Seven electrons in a three-dimensional parabolic dot

N = 7 electrons have H = Σ½(pᵢ² + rᵢ²) + ΣV(rᵢⱼ) on ℝ³, in oscillator units, with V = 0.5/r for each of 21 pair distances r. This is Hooke's atom with ω = 4 in atomic units. E is the ground-state energy.

Bounds are rounded outwards (lower ones down, upper ones up). Gaps come from the printed numbers.

Filling shells gives 2 × 1.5 + 5 × 2.5 = 15.5 for V = 0, of which 14 is internal. Keeping fractions x of the internal kinetic energy and y of the trap leaves 14√(xy).

Tangent: convexity in r² gives 1/r ≥ 3/(2 × 2.35) − r²/(2 × 2.35³). Over 21 pairs that uses 7 × 0.5/2.35³ = 0.26969 of the trap, so E ≥ 1.5 + 14√0.73031 + 15.75/2.35, at least 20.16.

Pairs: give them 0.2 of the kinetic energy and 0.44 of the trap, as 0.4p²/7 + 0.44r²/14 + 0.5/r each. Its levels are certified to be at least 0.4521 if even and 0.4810 if odd, and the Young diagram [2³,1] allows the most even pairs, (21 − 6)/2 = 7.5. So E ≥ 1.5 + 14√(0.8 × 0.56) + 7.5 × 0.4521 + 13.5 × 0.4810 ≥ 20.75. Giving them everything, as Hall and Post do, yields 20.34.

Onsager: centre a countercharge 7 on the centre of mass, ρ = 0, filling a ball of radius 2.3. Its potential is at least 10.5(1 − ρ²/15.87)/2.3, and its self-energy is 29.4/2.3. Spreading each electron in a ball of radius 2.3/∛7 costs at most 0.9∛7/2.3. As field energy is positive, ΣV + 0.28766 × ½Σρᵢ² ≥ 0.5 × (19.174 − 5.240) up to rounding, so E ≥ 1.5 + 14√0.71234 + 6.967, at least 20.28.

From above, average the C(6, 5) determinants of least quanta at internal frequency Ω. By relative quanta q, with 1/r in units of √(Ω/2π):
q | pairs | ⟨1/r⟩ | product
0 | 11/2 | 2 | 11.000
1 | 27/2 | 4/3 | 18.000
2 | 2 | 7/6 | 2.333
The sum is 31.333, so the energy is 1.5 + 7(Ω + 1/Ω) + 6.250√Ω, and Ω = 0.82 gives E ≤ 21.44.

Relative to the shift 21.44 − 15.5, the gaps are 22% for the tangent, 12% for pairs and 20% for Onsager, so 20.75 ≤ E ≤ 21.44.

For other N:
N | free | tangent point | tangent bound | radius | Onsager | Ω | upper
3 | 5.5 | 2.1 | 6.23 | 2.15 | 6.16 | 0.89 | 6.47
6 | 13 | 2.3 | 16.37 | 2.3 | 16.39 | 0.84 | 17.31
8 | 18 | 2.35 | 24.15 | 2.35 | 24.41 | 0.8 | 25.82
14 | 39 | 2.7 | 56.87 | 2.6 | 58.67 | 0.76 | 61.71